A quantum Hall bilayer at total filling 4/5 of bilayer graphene's N = 2 Landau level, with bare Coulomb repulsion

Spin-polarized electrons, half in each of two infinite planes, are confined to bilayer graphene's N = 2 Landau level, at total filling ν = 4/5, with no tunnelling. Lengths are in magnetic lengths ℓ, and energies in e²/ℓ. The pair potential is v(r) = 1/r, with transform v̂(k) = 2π/k. The level's form factor is F = 1 − (1/2)x + (1/16)x², with x = k². Between the layers it is v_o = v(√(r² + d²)), for separations d = 0.5, 1.5 and 4. We bound ε, the least interaction energy per particle less the uniform mean field, in this projected model.

Bounds are rounded outwards: lower ones and their terms down, and upper ones (the trial states' energies) up. Gaps and percentages come from the printed numbers.

A particle has on average aₘ ≥ 0 partners of relative angular momentum m in its own layer, and bₘ ≥ 0 in the other. The guiding centres Rⱼ have three nonnegative structure factors s = ⟨|Σⱼσⱼ exp(ik·Rⱼ)|²⟩/N, averaged over angles. In s₊, σ = 1 and the mean density's peak is removed; in s₋, σ = ±1 by layer; and in sₓ, σ flips the layer. With [f] = ∫s f exp(−x/2) dx, x = k² and Laguerre's Lₘ(x),

aₘ = 4/5 − 2(−1)ᵐ + ([Lₘ]₊ + [Lₘ]₋)/2, bₘ = 4/5 + ([Lₘ]₊ − [Lₘ]₋)/2, [Lₘ]ₓ = (−1)ᵐ(2 − bₘ).

The last relation holds because swapping a pair's labels is, by the statistics, swapping its positions. Likewise aₘ = 0 for even m. With U_± = F²(v̂ ± v̂_o)/(8π), ε = ε₀ + ([U₊]₊ + [U₋]₋)/2, where ε₀ = −½∫(U₊ + U₋) exp(−x/2) dx = −0.3746, rounded down. Since s ≥ 0, any W ≤ U has [W] ≤ [U], and any Y ≥ 0 has [Y] ≥ 0. A certificate is a W whose moment the constraints bound from below. Interval arithmetic proves each inequality for all x > 0.

d = 0.5.
W₊ = 0.03L₀ + 0.0158L₁ + 0.0119L₂ + 0.00555L₄ + 0.00035L₅ = 0.0636 − 0.06355x + 0.0487x²/2 − 0.0257x³/6 + 0.0073x⁴/24 − 0.00035x⁵/120 ≤ U₊
W₋ = 0.03L₀ + 0.0158L₁ + 0.0114L₂ + 0.00515L₄ + 0.00035L₅ = 0.0627 − 0.06095x + 0.0458x²/2 − 0.0241x³/6 + 0.0069x⁴/24 − 0.00035x⁵/120 ≤ U₋
Y = 0.0001L₀ ≥ 0

x | 0.5 | 1 | 2.2 | 2.6 | 3.4 | 4.8 | 7.2 | 9.8
U₊ | 0.3528 | 0.1271 | 0.0102 | 0.0034 | 0.0001 | 0.0002 | 0.0481 | 0.4268
W₊ | 0.0374 | 0.0204 | 0.0030 | 0.0012 | −0.00001 | −0.0001 | 0.0306 | 0.2898
U₋ | 0.0617 | 0.0311 | 0.0036 | 0.0013 | 0.00004 | 0.0001 | 0.0282 | 0.2792
W₋ | 0.0375 | 0.0209 | 0.0033 | 0.0012 | −0.0006 | −0.0013 | 0.0280 | 0.2724
Y | 0.0001 | 0.0001 | 0.0001 | 0.0001 | 0.0001 | 0.0001 | 0.0001 | 0.0001

So [W₊]₊ + [W₋]₋ − [Y]ₓ = 0.1232 − 0.1272ν + 0.0001b₀ + 0.0316a₁ + 0.0005b₂ + 0.0004b₄ + 0.0007a₅, and ε ≥ −0.3746 + 0.0107 = −0.3639.

d = 1.5.
W₊ = 0.0385L₀ + 0.02L₁ + 0.014L₂ + 0.006L₄ + 0.0005L₅ = 0.079 − 0.0745x + 0.055x²/2 − 0.029x³/6 + 0.0085x⁴/24 − 0.0005x⁵/120 ≤ U₊
W₋ = W₊ ≤ U₋

x | 0.5 | 1.3 | 2 | 2.7 | 2.8 | 4 | 6.5 | 7
U₊ | 0.2790 | 0.0537 | 0.0124 | 0.0018 | 0.0013 | 0 | 0.0153 | 0.0305
W₊ | 0.0480 | 0.0190 | 0.0069 | 0.0014 | 0.0010 | −0.0019 | 0.0131 | 0.0275
U₋ | 0.1355 | 0.0373 | 0.0097 | 0.0016 | 0.0011 | 0 | 0.0146 | 0.0293

So [W₊]₊ + [W₋]₋ = 0.152 − 0.158ν + 0.04a₁ + 0.001a₅, and ε ≥ −0.3746 + 0.0128 = −0.3618.

d = 4.
W₊ = 0.040455L₀ + 0.020755L₁ + 0.01437L₂ + 0.00593L₄ + 0.00047L₅ = 0.08198 − 0.075565x + 0.05465x²/2 − 0.02842x³/6 + 0.00828x⁴/24 − 0.00047x⁵/120 ≤ U₊
W₋ = W₊ ≤ U₋

x | 0.5 | 1.2 | 2 | 2.7 | 4 | 6.7 | 10.1 | 15
U₊ | 0.2195 | 0.0555 | 0.0111 | 0.0017 | 0 | 0.0201 | 0.4255 | 3.692
W₊ | 0.0505 | 0.0232 | 0.0077 | 0.0017 | −0.0019 | 0.0200 | 0.4044 | 3.602
U₋ | 0.1950 | 0.0541 | 0.0110 | 0.0017 | 0 | 0.0200 | 0.4255 | 3.692

So [W₊]₊ + [W₋]₋ = 0.15812 − 0.16396ν + 0.04151a₁ + 0.00094a₅, and ε ≥ −0.3746 + 0.0134 = −0.3612.

Upper bounds come from Hartree–Fock states. In a coherent one every electron is in the layers' even superposition, and in a staggered one each layer has its own shifted copy of the pattern.

State | d = 0.5 | d = 1.5 | d = 4
coherent uniform occupation | −0.264 | −0.230 | −0.193
coherent stripes | −0.305 (period 5.4) | −0.266 (period 5.4) | −0.224 (period 5.4)
coherent triangular Wigner crystal | −0.314 (of holes) | −0.274 (of holes) | −0.230 (of holes)
coherent triangular crystal of 2-particle bubbles | −0.298 (of holes) | −0.261 (of holes) | −0.220 (of holes)
coherent triangular crystal of 3-particle bubbles | −0.280 (of holes) | −0.247 (of holes) | −0.209 (of holes)
staggered stripes | −0.301 (period 5) | −0.299 (period 4.5) | −0.298 (period 4.4)
staggered triangular Wigner crystal | −0.318 | −0.318 | −0.318
staggered square Wigner crystal | −0.317 | −0.317 | −0.317
staggered square crystal of 2-particle bubbles | −0.308 | −0.301 | −0.297

Optimized lower bounds follow, first from the pair constraints up to a given m, and last with one group of them left out.

Constraints | d = 0.5 | d = 1.5 | d = 4 | Time
s ≥ 0 alone | −0.375 | −0.375 | −0.375 | –
m ≤ 1 | −0.375 | −0.375 | −0.375 | 0.09 s
m ≤ 3 | −0.372 | −0.371 | −0.371 | 0.3 s
m ≤ 5 | −0.364 | −0.362 | −0.362 | 0.2 s
m ≤ 7 | −0.363 | −0.361 | −0.361 | 0.2 s
m ≤ 11 | −0.363 | −0.361 | −0.361 | 0.3 s
m ≤ 15 | −0.363 | −0.361 | −0.360 | 0.5 s
m ≤ 19 | −0.363 | −0.361 | −0.360 | 0.7 s
m ≤ 19 without the statistics' zeros | −0.363 | −0.361 | −0.361 | –
m ≤ 18 without aₘ ≥ 0 | −0.372 | −0.372 | −0.372 | –
m ≤ 19 without bₘ ≥ 0 | −0.364 | −0.361 | −0.360 | –
m ≤ 19 without sₓ ≥ 0 | −0.363 | −0.361 | −0.360 | –

With gaps relative to the best trial energy:
At d = 0.5, −0.363 ≤ ε ≤ −0.318 (14%).
At d = 1.5, −0.361 ≤ ε ≤ −0.318 (14%).
At d = 4, −0.360 ≤ ε ≤ −0.318 (13%).

The first amplitudes at the relaxations' optima are uncertified, and 0 means under 0.0005.

m | 0 | 1 | 2 | 3 | 4 | 5 | 6 | 7
pseudopotential Vₘ in a layer | 0.611 | 0.471 | 0.386 | 0.303 | 0.276 | 0.235 | 0.211 | 0.194
d = 0.5, Vₘ across | 0.510 | 0.413 | 0.346 | 0.292 | 0.259 | 0.230 | 0.209 | 0.193
d = 0.5, aₘ | 0 | 0 | 0 | 3.05 | 0 | 0.61 | 0 | 2.80
d = 0.5, bₘ | 0 | 2.49 | 0 | 1.15 | 0 | 2.28 | 0 | 0
d = 1.5, Vₘ across | 0.373 | 0.323 | 0.284 | 0.254 | 0.230 | 0.211 | 0.196 | 0.183
d = 1.5, aₘ | 0 | 0 | 0 | 2.83 | 0 | 0.91 | 0 | 4.27
d = 1.5, bₘ | 0 | 2.01 | 1.23 | 1.10 | 0 | 0 | 0 | 0
d = 4, Vₘ across | 0.210 | 0.197 | 0.186 | 0.176 | 0.167 | 0.159 | 0.153 | 0.147
d = 4, aₘ | 0 | 0 | 0 | 2.82 | 0 | 0.92 | 0 | 4.26
d = 4, bₘ | 0 | 2.02 | 1.27 | 0.99 | 0 | 0 | 0 | 0